Sums of squares for the gap of a qubit chain with a matrix-product ground state

On an infinite chain with the states |0⟩, |1⟩, Ω has amplitudes ⋯A(s₁)A(s₂)⋯, where
A(0) = [[1,−2], [−1,1]]
A(1) = [[2,−1], [−2,0]]
In H = Σhᵢ, each h projects 3 adjacent sites on the kernel of their density matrix in Ω. Bound the bulk gap Δ.

All bounds are rounded outwards (lower ones down, upper ones up). The percentage width comes from the printed bounds, as does the percentage after “at least”, which is rounded down.

The entries of A(s₁)A(s₂)A(s₃) give the 3-site states that occur in Ω:
(1,1): 7|000⟩ + 14|001⟩ + 7|010⟩ + 14|011⟩ + 8|100⟩ + 16|101⟩ + 8|110⟩ + 16|111⟩
(1,2): −10|000⟩ − 3|001⟩ − 13|010⟩ − 6|011⟩ − 11|100⟩ − 3|101⟩ − 14|110⟩ − 6|111⟩
(2,1): −5|000⟩ − 10|001⟩ − 5|010⟩ − 10|011⟩ − 6|100⟩ − 12|101⟩ − 6|110⟩ − 12|111⟩
(2,2): 7|000⟩ + 2|001⟩ + 9|010⟩ + 4|011⟩ + 8|100⟩ + 2|101⟩ + 10|110⟩ + 4|111⟩
They span 4 of 8 dimensions. Products of length 3 span all 2×2 matrices and 4 sites have exactly 4 zero-energy states. So on any longer stretch those differ only by their end indices, and Ω is the infinite chain's only one. The range of h is the orthogonal complement, spanned by these orthogonal vectors (squared norms in brackets):
φ₁ = |000⟩ − |001⟩ − |010⟩ + |011⟩ (4)
φ₂ = |100⟩ − |101⟩ − |110⟩ + |111⟩ (4)
φ₃ = |000⟩ + |001⟩ − |010⟩ − |011⟩ − |100⟩ − |101⟩ + |110⟩ + |111⟩ (8)
φ₄ = 27|000⟩ + 3|001⟩ + 5|010⟩ − 19|011⟩ + 3|100⟩ + 15|101⟩ − 19|110⟩ − 7|111⟩ (1768)

The transfer map E(X) = ΣA(s)XA(s)ᵀ is [[5,−4,−4,5], [−5,1,4,−2], [−5,4,1,−2], [5,−1,−1,1]] on X₁₁,X₁₂,X₂₁,X₂₂. From (x + 3)(x³ − 11x² − 34x + 30) = 0 its top eigenvalue is λ = 13.37, with left eigenvector L = [[1,−0.5470], [−0.5470,0.5809]] and right R = [[1,−0.7214], [−0.7214,0.5207]]. The next in modulus is −3.10, so the correlation length is 0.684.

Upper bound. Superpose, with phases zˣ = e^(ikx), the states in which site x has B in place of A, where B(0) = e₁₂ − 2e₂₂, B(1) = −2e₁₂ in matrix units eᵢⱼ. A term of H feels only the copies with B under it, and each φ contributes (from unrounded λ, L and R, here and below):
φ | N = ⟨φ|BAA + zABA + z²AAB⟩ | tr(N†LNR)/‖φ‖²
φ₁ | 7ze₁₁ + (7z−3z²)e₁₂ − 5ze₂₁ + (−5z+2z²)e₂₂ | 4.3100 + 4.2831 cos k
φ₂ | 8ze₁₁ + (8z−3z²)e₁₂ − 6ze₂₁ + (−6z+2z²)e₂₂ | 5.0032 + 4.9753 cos k
φ₃ | 3ze₁₁ + (−6−z)e₁₂ − 3ze₂₁ + (4+z)e₂₂ | 9.2872 + 9.2584 cos k
φ₄ | −495ze₁₁ + (198+213z+390z²)e₁₂ + 363ze₂₁ + (−132−153z−260z²)e₂₂ | 613.59 + 637.04 cos k + 90.393 cos 2k
The sum 632.2 + 655.6 cos k + 90.39 cos 2k, over λ³tr(LR) = 5004, is the energy per site: 0.01339 at k = π. Less their component −0.0110 along Ω, copies 0,1,2,3 sites apart overlap by 0.177, 0.0362, −0.00830, 0.00189, and the Fourier sum of all overlaps is the squared norm per site, 0.08294. So Δ ≤ 0.162. The single mode Σₓe^(ikx)(Oₓ − ⟨O⟩)Ω with O = |1⟩⟨0| and k = π gives 0.167. Optimizing B on 1, 2, 3, 4, 5, 6 sites (4, 8, 16, 32, 64, 128 parameters, 0.06 s) gives Δ ≤ 0.1186, 0.11405, 0.113562, 0.113533, 0.113528, 0.113527 at k = π.

A short certificate, checked exactly, is M = 0.13{h₁,h₂} + 0.37{h₂,h₃} + 0.37{h₃,h₄} + 0.13{h₄,h₅} + 0.28{h₁,h₃} + 0.45{h₂,h₄} + 0.27{h₃,h₅} + 0.5{h₁,h₄} + 0.5{h₂,h₅} + {h₁,h₅} + 0.05h₁ + 0.24h₂ + 0.36h₃ + 0.24h₄ + 0.05h₅ ≥ 0, with h² = h. The anticommutators have total weight 1 at each distance up to 4, as in H², and farther terms commute and have products ≥ 0. So the translates of M add up to at most H² − 0.06H, and Δ ≥ 0.06.

Lower bounds. Let εₘ be the least nonzero level of m consecutive terms with open ends. Terms more than 2 apart commute, so their products are ≥ 0, and ‖h‖ ≤ 1. Squaring the block and adding its translates, as Knabe did, then gives Δ ≥ (mεₘ − 2²)/(m − 2), which no length below makes positive. More flexibly, a semidefinite program makes Σᵢⱼhᵢhⱼ/(m − |i − j|) − γΣhᵢ/m + Y⊗1 − 1⊗Y ≥ 0 on the block, where Y acts on the excited states of m − 1 terms, within each class of strings that they connect. Over all translates Y cancels and only distant products are missing, so H² ≥ γH and Δ ≥ γ.
m | largest matrix | εₘ ≥ | unknowns in Y | γ | seconds
3 | 32 | 0.0994 | 78 | fails (≈ −0.089) | 0.02
4 | 64 | 0.1123 | 406 | 0.1050 | 0.1
5 | 128 | 0.1085 | 1830 | 0.11311 | 2
6 | 256 | 0.1109 | 7750 | 0.113492 | 82
7 | 512 | 0.1107 | – | not run | 0.3

What mattered at m = 5. Each version of that inequality is limited by a worst block state (uncertified), whose products at distance 0, 1, … add up to about the best γ, in units of its energy. With Y = 0 it has 12, 27, 22, 27, 12% of its energy on successive terms, whereas Y forces equal shares.
version | products by distance | γ
Y = 0 | 1.000, −1.175, 0.100, 0.014, 0.002 | none
no products beyond distance 2 | 1.0000, −1.0078, 0.0983 | 0.0905
full | 1.000, −1.020, 0.118, 0.014, 0.001 | 0.11311

So 0.113492 ≤ Δ ≤ 0.113527, a width of 0.031% of the upper bound. The level ε₇ ≤ 0.1108, with 10, 20, 13, 14, 13, 20, 10% of its energy on successive terms, lies at least 2.3% below Δ: the ends put it inside the bulk gap. A ring of 14 sites has gap 0.113527 (uncertified).